Casimir bounds for Fe₆ as a singly bridged pair of triangles

All 6 sites are Fe³⁺ (s = 5/2). H = Σ J Sᵢ·Sⱼ over 7 bonds (model values, cm⁻¹):
J = 20 on 1–2, 1–3, 2–3, 3–4, 4–5, 4–6, 5–6
Bound E₀, the lowest of its 46,656 energies, by splitting H into solvable pieces.

Bounds are rounded outwards (lower ones down, upper ones up). Gaps, the slack and its shares come from the printed numbers.

If H is a sum of pieces, E₀ is at least the sum of their lowest eigenvalues. S(A) sums the spins on the sites A, so S(A)² = Σ s(s+1) + 2Σ Sᵢ·Sⱼ. Two such spins of sizes a and b, coupled to c (written a ⊗ b → c), have S(A)·S(B) = [c(c+1) − a(a+1) − b(b+1)]/2. Images are under the 8 symmetries generated by (5 6), (1 2) and (1 5)(2 6)(3 4).

Minimizing each bond, E₀ ≥ −7×20×(5/2)×(5/2 + 1) = −1225. That would need S₃·S(1,2,4) = −3×8.75 = −26.25, below its minimum −21.25.

A star is a site with some of its neighbours. A linear program shares the couplings among stars:
  10 S₃·S(1,2,4) ≥ −10×(5/2)×(15/2 + 1) = −212.5; likewise S₄·S(3,5,6)
  10 S₁·S(2,3) ≥ −10×(5/2)×(5 + 1) = −150; likewise S₂·S(1,3), S₅·S(4,6) and S₆·S(4,5)
Pairs in several pieces get their full J: 2×10 = 20 on 1–2, 1–3, 3–4 (and pairs equivalent by symmetry). So E₀ ≥ −2×212.5 − 4×150 = −1025. No weights do better: ⟨Sᵢ·Sⱼ⟩ = −7.5 on 1–2, 1–3, 2–3, 4–5, 4–6, 5–6; −6.25 on 3–4 obeys all such inequalities at this energy. But it makes S(1,2,3)² = 26.25 + 2×(−3×7.5) = −18.75, below its minimum 0.75.

Adding triangles:
  10 S(1,2,3)² ≥ 10×(1/2)×(3/2) = 7.5; likewise S(4,5,6)²
  20 S₃·S₄ ≥ −20×(5/2)×(5/2 + 1) = −175
Subtract the squares' s(s+1) terms, 60×8.75 = 525. So E₀ ≥ 2×7.5 − 175 − 525 = −685.

S(A)², S(B)² and S(A)·S(B) commute, so mixed pieces are solvable too, bonded or not:
  10 S₃·S(1,2,4) + 2.5 S(1,2,4)² is least at 5/2 ⊗ 9/2 → 2: 10×(−13.75) + 2.5×24.75 = −75.625 [2 images]
  5 S(1,2,3)² ≥ 5×(1/2)×(3/2) = 3.75; likewise S(4,5,6)²
  −5 S₃·S(5,6) + 2.5 S(5,6)² is least at 5/2 ⊗ 2 → 9/2: −5×5 + 2.5×6 = −10 [2 images]
Pairs in several pieces get their full J: 10 + 2×5 = 20 on 1–2; 2×10 = 20 on 1–3, 3–4; 5 − 5 = 0 on 1–4 (and pairs equivalent by symmetry). Subtract the squares' s(s+1) terms, 55×8.75 = 481.25. So E₀ ≥ −2×75.625 + 2×3.75 − 2×10 − 481.25 = −645.

Any state's mean energy bounds E₀ from above. A collinear state with 2, 4 down frustrates 1–3, 5–6 and gives −5×125 + 2×125 = −375. In a coupled state Sᵢ acts as gᵢS(A) (projection theorem), with g = 1 at first. Joining A to B adds the energy K times the product S(A)·S(B), where K = Σ J gᵢgⱼ over the bonds between them:
  S₅ with S₆, 5/2 ⊗ 5/2 → 2: product (6 − 8.75 − 8.75)/2 = −5.75, K = 20, energy −115; g scales by 1/2 and 1/2.
  S₃ with S(5,6), 5/2 ⊗ 2 → 9/2: product (24.75 − 8.75 − 6)/2 = 5, K = 0, energy 0; g scales by (8.75 + 5)/24.75 = 5/9 and 4/9.
  S₁ with S₂, 5/2 ⊗ 5/2 → 2: product (6 − 8.75 − 8.75)/2 = −5.75, K = 20, energy −115; g scales by 1/2 and 1/2.
  S(1,2) with S₄, 2 ⊗ 5/2 → 9/2: product (24.75 − 6 − 8.75)/2 = 5, K = 0, energy 0; g scales by (6 + 5)/24.75 = 4/9 and 5/9.
  S(1,2,4) with S(3,5,6), 9/2 ⊗ 9/2 → 0: product (0 − 24.75 − 24.75)/2 = −24.75, K = 4×20×(2/9)×(5/9) + 20×(5/9)×(5/9) = 1300/81, energy −3575/9.
So E₀ ≤ −2×115 − 3575/9 = −5645/9, with S = 0.

method | certified E₀ | relative gap to −631.89
7 bonds | ≥ −1225.00 | 94%
+ 12 stars | ≥ −1025.00 | 62%
+ 2 triangles | ≥ −685.00 | 8.4%
6 pieces as above | ≥ −645.00 | 2.1%
SDP, ⟨O†O⟩ ≥ 0 for O linear in the spins (5 moments, <0.1 s) | ≥ −700.01 | 11%
SDP, O quadratic (33 moments, <0.1 s) | ≥ −633.08 | 0.19%
collinear | ≤ −375.00 | 41%
coupled | ≤ −627.22 | 0.74%
diagonalization (blocks ≤ 609, 0.4 s) | −631.90 to −631.89 | 0

Uncertified ⟨Sᵢ·Sⱼ⟩, averaged over images, in the ground state (coupled state in brackets): −5.75 (−5.75) on 1–2, −3.25 (−3.06) on 1–3, −7.08 (−7.64) on 3–4. The last split's slack, −631.89 + 645 = 13.11, divides among its pieces by how far their means in that state (from unrounded correlations) exceed their minima:
piece | mean | minimum | share with images
5 S(1,2,3)² | 8.67 | 3.75 | 75%
−5 S₃·S(5,6) + 2.5 S(5,6)² | −9.18 | −10 | 13%
10 S₃·S(1,2,4) + 2.5 S(1,2,4)² | −74.81 | −75.625 | 12%

Diagonalization finds S = 0 for the ground state. It puts other total spins, led by 1, above −620.28, so at least 11.61 cm⁻¹ higher.